Testing twelve moments of four fermion modes

The c are fermion operators, and n = c†c. Does any state have these means?
  (a) ⟨n₁⟩ = 0.18, ⟨n₂⟩ = 0.72, ⟨n₃⟩ = 0.58, ⟨n₄⟩ = 0.52, ⟨n₁n₂⟩ = 0.08, ⟨n₂n₄⟩ = 0.32, ⟨n₃n₄⟩ = 0.18, ⟨c†₁c₄⟩ = −0.04, ⟨c†₂c₃⟩ = 0.16, ⟨n₂c†₁c₄⟩ = −0.16, ⟨n₄c†₂c₃⟩ = 0.24, ⟨c†₁c†₂c₄c₃⟩ = 0.12
  (b) ⟨n₁⟩ = 0.4, ⟨n₂⟩ = 0.8, ⟨n₃⟩ = 0.1, ⟨n₄⟩ = 0.4, ⟨n₁n₂⟩ = 0.4, ⟨n₂n₄⟩ = 0.4, ⟨n₃n₄⟩ = 0, ⟨c†₁c₄⟩ = −0.5, ⟨c†₂c₃⟩ = −0.2, ⟨n₂c†₁c₄⟩ = −0.3, ⟨n₄c†₂c₃⟩ = 0.1, ⟨c†₁c†₂c₄c₃⟩ = −0.2
  (c) ⟨n₁⟩ = 0.68, ⟨n₂⟩ = 0.18, ⟨n₃⟩ = 0.64, ⟨n₄⟩ = 0.5, ⟨n₁n₂⟩ = 0.18, ⟨n₂n₄⟩ = 0, ⟨n₃n₄⟩ = 0.32, ⟨c†₁c₄⟩ = −0.32, ⟨c†₂c₃⟩ = 0.24, ⟨n₂c†₁c₄⟩ = 0, ⟨n₄c†₂c₃⟩ = 0, ⟨c†₁c†₂c₄c₃⟩ = 0.24
  (d) ⟨n₁⟩ = 0.3, ⟨n₂⟩ = 0.7, ⟨n₃⟩ = 0.7, ⟨n₄⟩ = 0.3, ⟨n₁n₂⟩ = 0.05, ⟨n₂n₄⟩ = 0.2, ⟨n₃n₄⟩ = 0.05, ⟨c†₁c₄⟩ = −0.2, ⟨c†₂c₃⟩ = 0.2, ⟨n₂c†₁c₄⟩ = −0.1, ⟨n₄c†₂c₃⟩ = 0.1, ⟨c†₁c†₂c₄c₃⟩ = 0.05

(a) For A = x₁·c†₁c†₂ + x₂·c†₂c†₄ + x₃·c†₃c†₄ with real x, every state has ⟨A†A⟩ = xᵀMx ≥ 0 (the Q condition). Here Mᵢⱼ is the real part of ⟨Oᵢ†Oⱼ⟩, for the operators O in A. The given means are real, so the adjoint of each operator has the same mean:
  M₁₁ = 1 − ⟨n₁⟩ − ⟨n₂⟩ + ⟨n₁n₂⟩; M₁₂ = ⟨c†₁c₄⟩ − ⟨n₂c†₁c₄⟩; M₁₃ = ⟨c†₁c†₂c₄c₃⟩
  M₂₂ = 1 − ⟨n₂⟩ − ⟨n₄⟩ + ⟨n₂n₄⟩; M₂₃ = −⟨c†₂c₃⟩ + ⟨n₄c†₂c₃⟩
  M₃₃ = 1 − ⟨n₃⟩ − ⟨n₄⟩ + ⟨n₃n₄⟩
With the given numbers, M = [[0.18, 0.12, 0.12], [0.12, 0.08, 0.08], [0.12, 0.08, 0.08]]. No principal 2 × 2 minor is negative. Completing squares,
  50xᵀMx = (3x₁ + 2x₂ + 2x₃)².

No square has a negative coefficient, which proves nothing by itself. But the means are those of 2|1100⟩ − 2|1010⟩ − |1001⟩ + 4|0110⟩ + 4|0101⟩ + 3|0011⟩ (created in the order of the modes), of squared norm 50.

(b) With the given numbers, M = [[0.2, −0.2, −0.2], [−0.2, 0.2, 0.3], [−0.2, 0.3, 0.5]]. Completing squares,
  10xᵀMx = 2(x₁ − x₂ − x₃)² + (1/3)(x₂ + 3x₃)² − (1/3)x₂².

The squared forms are independent, so a negative coefficient makes xᵀMx negative for some x, and no state has these means. For example, A = c†₁c†₂ + 2c†₂c†₄ − c†₃c†₄ demands 6 − ⟨n₁⟩ − 5⟨n₂⟩ − ⟨n₃⟩ − 5⟨n₄⟩ + 4⟨c†₁c₄⟩ + 4⟨c†₂c₃⟩ + ⟨n₁n₂⟩ + 4⟨n₂n₄⟩ + ⟨n₃n₄⟩ − 4⟨n₂c†₁c₄⟩ − 4⟨n₄c†₂c₃⟩ − 2⟨c†₁c†₂c₄c₃⟩ ≥ 0, but 6 − 0.4 − 5·0.8 − 0.1 − 5·0.4 + 4·(−0.5) + 4·(−0.2) + 0.4 + 4·0.4 − 4·(−0.3) − 4·0.1 − 2·(−0.2) = −0.1.

(c) With the given numbers, M = [[0.32, −0.32, 0.24], [−0.32, 0.32, −0.24], [0.24, −0.24, 0.18]]. Completing squares,
  50xᵀMx = (4x₁ − 4x₂ + 3x₃)².

The means pass, and are those of 3|1100⟩ + 4|1010⟩ + 3|1001⟩ + 4|0011⟩, of squared norm 50.

(d) With the given numbers, M = [[0.05, −0.1, 0.05], [−0.1, 0.2, −0.1], [0.05, −0.1, 0.05]]. Completing squares,
  20xᵀMx = (x₁ − 2x₂ + x₃)².

The means pass, and are those of |1100⟩ + 2|1010⟩ − |1001⟩ + 3|0110⟩ + 2|0101⟩ + |0011⟩, of squared norm 20.